Proving Temple's hypothesis for ¹Σ⁺, ³Σ⁺, ³Π and ¹Π in LiHe³⁺ at R = 1 bohr

Two electrons move in the continuum around fixed nuclei: Li and He are a distance R apart, where R = 1. In atomic units Ĥ = h₁ + h₂ + 1/r₁₂, with h = −∇²/2 − 3/r_Li − 2/r_He. Energies omit the nuclear repulsion, 6/1 = 6. The point group is C∞v, of whose rotations about the z axis only multiples of 45° are used to sort the states. In each of the sectors ¹Σ⁺ (totally symmetric), ³Σ⁺, ³Π (transforming like x) and ¹Π, the levels are E₀ ≤ E₁ ≤ …, with each multiplet counted once. How much repulsion must a bound on E₁ keep for Temple's inequality to bound E₀?

Bounds are rounded outwards (lower ones and ρ down, upper ones up). Gaps and widths come from the printed numbers, and the gaps are rounded up.

For a normalized ψ of K symmetrized correlated Gaussians, λ = ⟨Ĥ⟩ is an upper bound and r = (Ĥ − λ)ψ is the residual. If λ < ρ ≤ E₁, then (Ĥ − E₀)(Ĥ − ρ) ≥ 0, which gives Temple's E₀ ≥ λ − ‖r‖²/(ρ − λ). Even with half its kinetic energy, h is certified to stay above −11.4. So with T the electrons' kinetic energy and any s > 0, Ĥ + c ≥ (T + s)/2 for c = 22.8 + s/2. Dividing the product by Ĥ + c discounts the residual's short wavelengths, and gives the weighted bound E₀ ≥ λ − μ(ρ + c)/(ρ − λ) for a certified μ ≥ 2⟨r|(T + s)⁻¹|r⟩. Both norms are rounded up far enough to cover the rounding of λ.

The states of h below −0.6 are counted by the eigenvalues above 1 of its Birman–Schwinger kernel. Expanding that in 1300 Sturmians, with a bound on the rest, shows that eigenvalue number 31 is at most 0.946, so there are only 30: 10×σ + 6×π + 3×δ + φ. Gaussian orbitals |i⟩ approximate those, and 6×σ + 4×π + δ more, marked °, allow for correlation. Bounds on their residuals prove h ≥ Σ eᵢ|i⟩⟨i| − 0.6(1 − P), where P projects on all 46. These are the main ones used below, with their radius about the centre of charge, their mean inverse distance from each kind of centre (which shows where they sit) and their e:

orbital | √⟨r²⟩ | ⟨1/r_Li⟩ | ⟨1/r_He⟩ | e
1σ | 0.647 | 2.83 | 1.24 | −6.653
2σ | 0.946 | 1.34 | 2.09 | −4.098
1π | 1.35 | 0.94 | 0.84 | −2.567
3σ | 1.84 | 0.85 | 0.61 | −2.177
4σ | 2.4 | 0.56 | 0.68 | −1.566
2π | 2.2 | 0.57 | 0.58 | −1.425
3π | 3.1 | 0.46 | 0.43 | −1.221
6σ | 3.7 | 0.42 | 0.34 | −1.081
7σ | 4.6 | 0.31 | 0.35 | −0.845
4π | 4.4 | 0.32 | 0.32 | −0.795
10σ | 6.2 | 0.25 | 0.22 | −0.646
7π° | 3.5 | 0.60 | 0.47 | −0.312
12σ° | 3.2 | 0.78 | 0.81 | −0.295
8π° | 2.3 | 0.84 | 1.27 | −0.122
13σ° | 2.6 | 0.84 | 1.74 | −0.007
16σ° | 0.96 | 4.77 | 1.08 | 4.222

Without repulsion a configuration has its bare energy, the sum of its e. A state with an electron outside P is only known to lie above −6.653 − 0.6 = −7.253, a ceiling on every bound from these orbitals. Bazley's projection restores part of the repulsion: by Cauchy–Schwarz, 1/r₁₂ is at least the operator that is (Q r₁₂ Q)⁻¹ on a set Q of configurations and 0 elsewhere, so that replacement lowers every level. A bound is set either by an eigenvalue of the matrix inside Q or by something left outside. Q starts from the lowest two configurations. Each later step adds the lowest one outside if that holds the bound down, and otherwise the one that gains most at that step. The first few give a certificate: with their bare energies D on a diagonal and a rounded matrix M ≥ Q r₁₂ Q, completing squares in D + M⁻¹ − x leaves as many negative ones as there are eigenvalues below x. That is done with the exact M⁻¹ and shown rounded, without terms under 0.0005, and rounding M and x can leave it a little below the table's row for the same configurations. The conclusions use each table's last row, and not these short certificates. Each table also shows how far below λ the two bounds on E₀ fall with that ρ, rounded up.

¹Σ⁺ has 16·17/2 (σ⊗σ) + 10·11/2 (π⊗π) + 4·5/2 (δ⊗δ) + 1·2/2 (φ⊗φ) = 202 configurations. With K = 256 (20 s), λ = −11.6743707, ‖r‖² = 0.326, s = 5, c = 25.3 and μ = 1.45×10⁻⁶.

added to Q | its bare energy | ρ set by | ρ | ρ − λ | Temple gap | weighted gap
nothing |  | 1σ 2σ | −10.751 | 0.9233707 | 0.354 | 0.0000229
(1σ)² | −6.653 − 6.653 = −13.306 | 1σ 2σ | −10.751 | 0.9233707 | 0.354 | 0.0000229
1σ 2σ | −6.653 − 4.098 = −10.751 | Q's matrix | −9.692 | 1.9823707 | 0.165 | 0.0000115
1σ 4σ | −6.653 − 1.566 = −8.219 | Q's matrix | −9.669 | 2.0053707 | 0.163 | 0.0000114
1σ 16σ° | −6.653 + 4.222 = −2.431 | Q's matrix | −9.656 | 2.0183707 | 0.162 | 0.0000113
1σ 12σ° | −6.653 − 0.295 = −6.948 | Q's matrix | −9.642 | 2.0323707 | 0.161 | 0.0000112
1σ 7σ | −6.653 − 0.845 = −7.498 | Q's matrix | −9.628 | 2.0463707 | 0.160 | 0.0000112
all 202 |  | Q's matrix | −9.497 | 2.1773707 | 0.150 | 0.0000106

Dropping the repulsion already gives ρ > λ. For the first three, with x = −9.671:

rows of M | rows of M⁻¹, to four decimals | diagonal of D + M⁻¹ − x
0.764  −0.155  −0.035 | 1.3557  0.2214  0.0419 | −2.2793
−0.155  0.995  −0.242 | 0.2214  1.0663  0.1102 | −0.0137
−0.035  −0.242  2.412 | 0.0419  0.1102  0.4263 | 1.8783

The quadratic form is about −2.279(v₁ − 0.097v₂ − 0.018v₃)² + 1.879(v₃ + 0.061v₂)² + 0.0009v₂². Outside Q nothing is below 1σ 3σ at −8.830, so E₁ ≥ −9.671, against the table's −9.669.

³Σ⁺ has 16·15/2 (σ⊗σ) + 10·9/2 (π⊗π) + 4·3/2 (δ⊗δ) = 171 configurations. With K = 256 (19 s), λ = −9.8628384, ‖r‖² = 0.297, s = 5, c = 25.3 and μ = 3.44×10⁻⁶.

added to Q | its bare energy | ρ set by | ρ | ρ − λ | Temple gap | weighted gap
nothing |  | 1σ 3σ | −8.830 | 1.0328384 | 0.288 | 0.0000549
1σ 2σ | −6.653 − 4.098 = −10.751 | 1σ 3σ | −8.830 | 1.0328384 | 0.288 | 0.0000549
1σ 3σ | −6.653 − 2.177 = −8.830 | Q's matrix | −8.264 | 1.5988384 | 0.186 | 0.0000367
1σ 6σ | −6.653 − 1.081 = −7.734 | Q's matrix | −8.251 | 1.6118384 | 0.185 | 0.0000364
1σ 13σ° | −6.653 − 0.007 = −6.660 | Q's matrix | −8.245 | 1.6178384 | 0.184 | 0.0000363
1σ 10σ | −6.653 − 0.646 = −7.299 | Q's matrix | −8.238 | 1.6248384 | 0.183 | 0.0000362
1σ 12σ° | −6.653 − 0.295 = −6.948 | Q's matrix | −8.234 | 1.6288384 | 0.183 | 0.0000361
all 171 |  | Q's matrix | −8.209 | 1.6538384 | 0.180 | 0.0000356

Dropping the repulsion already gives ρ > λ. For the first three, with x = −8.252:

rows of M | rows of M⁻¹, to four decimals | diagonal of D + M⁻¹ − x
1.260  −0.054  −0.018 | 0.7949  0.0263  0.0077 | −1.7041
−0.054  1.770  −0.466 | 0.0263  0.5867  0.0794 | 0.0087
−0.018  −0.466  3.448 | 0.0077  0.0794  0.3008 | 0.8188

The quadratic form is about −1.704(v₁ − 0.015v₂ − 0.005v₃)² + 0.819(v₃ + 0.097v₂)² + 0.0014v₂². Outside Q nothing is below 1σ 4σ at −8.219, so E₁ ≥ −8.252, against the table's −8.251.

³Π has 16·10 (σ⊗π) + 10·4 (π⊗δ) + 4·1 (δ⊗φ) = 204 configurations. With K = 256 (27 s), λ = −8.439611, ‖r‖² = 0.375, s = 5, c = 25.3 and μ = 1.50×10⁻⁵. This ψ also reaches ³Φ, which Bazley's bound puts above −7.253.

added to Q | its bare energy | ρ set by | ρ | ρ − λ | Temple gap | weighted gap
nothing |  | 1σ 2π | −8.078 | 0.361611 | 1.04 | 0.000715
1σ 1π | −6.653 − 2.567 = −9.220 | 1σ 2π | −8.078 | 0.361611 | 1.04 | 0.000715
1σ 2π | −6.653 − 1.425 = −8.078 | 1σ 3π | −7.874 | 0.565611 | 0.663 | 0.000463
1σ 3π | −6.653 − 1.221 = −7.874 | Q's matrix | −7.610 | 0.829611 | 0.453 | 0.000320
1σ 4π | −6.653 − 0.795 = −7.448 | Q's matrix | −7.601 | 0.838611 | 0.448 | 0.000317
1σ 8π° | −6.653 − 0.122 = −6.775 | Q's matrix | −7.596 | 0.843611 | 0.445 | 0.000315
1σ 7π° | −6.653 − 0.312 = −6.965 | Q's matrix | −7.591 | 0.848611 | 0.442 | 0.000314
all 204 |  | Q's matrix | −7.579 | 0.860611 | 0.436 | 0.000309

Dropping the repulsion already gives ρ > λ. For the first three, with x = −7.611:

rows of M | rows of M⁻¹, to four decimals | diagonal of D + M⁻¹ − x
1.436  −0.107  −0.358 | 0.7206  0.0323  0.0874 | −0.8884
−0.107  2.148  0.089 | 0.0323  0.4676  −0.0103 | 0.0006
−0.358  0.089  2.920 | 0.0874  −0.0103  0.3535 | 0.0905

The quadratic form is about −0.888(v₁ − 0.036v₂ − 0.098v₃)² + 0.0991(v₃ − 0.072v₂)² + 0.0012v₂². Outside Q nothing is below 1σ 4π at −7.448, so E₁ ≥ −7.611, against the table's −7.610.

¹Π has 16·10 (σ⊗π) + 10·4 (π⊗δ) + 4·1 (δ⊗φ) = 204 configurations. With K = 256 (31 s), λ = −8.333313, ‖r‖² = 0.284, s = 5, c = 25.3 and μ = 1.25×10⁻⁵. This ψ also reaches ¹Φ, which Bazley's bound puts above −7.253.

added to Q | its bare energy | ρ set by | ρ | ρ − λ | Temple gap | weighted gap
nothing |  | 1σ 2π | −8.078 | 0.255313 | 1.12 | 0.000844
1σ 1π | −6.653 − 2.567 = −9.220 | 1σ 2π | −8.078 | 0.255313 | 1.12 | 0.000844
1σ 2π | −6.653 − 1.425 = −8.078 | 1σ 3π | −7.874 | 0.459313 | 0.619 | 0.000475
1σ 3π | −6.653 − 1.221 = −7.874 | Q's matrix | −7.606 | 0.727313 | 0.391 | 0.000305
1σ 4π | −6.653 − 0.795 = −7.448 | Q's matrix | −7.597 | 0.736313 | 0.386 | 0.000301
1σ 8π° | −6.653 − 0.122 = −6.775 | Q's matrix | −7.591 | 0.742313 | 0.383 | 0.000299
1σ 7π° | −6.653 − 0.312 = −6.965 | Q's matrix | −7.586 | 0.747313 | 0.381 | 0.000297
all 204 |  | Q's matrix | −7.572 | 0.761313 | 0.374 | 0.000292

Dropping the repulsion already gives ρ > λ. For the first three, with x = −7.606:

rows of M | rows of M⁻¹, to four decimals | diagonal of D + M⁻¹ − x
1.310  −0.128  −0.406 | 0.8020  0.0437  0.1110 | −0.8120
−0.128  2.140  0.082 | 0.0437  0.4702  −0.0072 | −0.0018
−0.406  0.082  2.902 | 0.1110  −0.0072  0.3603 | 0.0923

The quadratic form is about −0.812(v₁ − 0.054v₂ − 0.137v₃)² + 0.107(v₃ − 0.011v₂)² + 0.0005v₂². Outside Q nothing is below 1σ 4π at −7.448, so E₁ ≥ −7.606.

Below, E₀ is enclosed by λ and the smallest gap. Separate Ritz calculations bound E₁ from above. The width of E₀'s enclosure is given relative to the ionization energy (the ion's ground energy, from a separate trial function, less this level's upper bound: −6.651 + 11.674 = 5.023 for ¹Σ⁺, −6.651 + 9.862 = 3.211 for ³Σ⁺, −6.651 + 8.439 = 1.788 for ³Π, −6.651 + 8.333 = 1.682 for ¹Π).

sector | leading configurations of E₀ → E₁ (uncertified) | E₀ | width | E₁ | E₁ − E₀
¹Σ⁺ | (1σ)² (96%) → 1σ 2σ (94%) | [−11.6743813, −11.6743707] | 0.00021% | [−9.497, −9.426] | [2.177, 2.249]
³Σ⁺ | 1σ 2σ (99%) → 1σ 3σ (96%) | [−9.8628740, −9.8628384] | 0.0011% | [−8.209, −8.202] | [1.653, 1.661]
³Π | 1σ 1π (97%) → 1σ 2π (91%) | [−8.439920, −8.439611] | 0.017% | [−7.579, −7.565] | [0.860, 0.875]
¹Π | 1σ 1π (93%) → 1σ 2π (89%) | [−8.333605, −8.333313] | 0.017% | [−7.572, −7.556] | [0.761, 0.778]

The second Ritz value of ψ's Gaussians, −8.190 in ³Σ⁺, −7.532 in ³Π and −7.533 in ¹Π, is above E₁ and would be a false ρ. The lowest triplet is ³Σ⁺, as the same methods give ³Π ≥ −8.439920, ³Δ ≥ −7.512 and at least −7.253 in every other sector.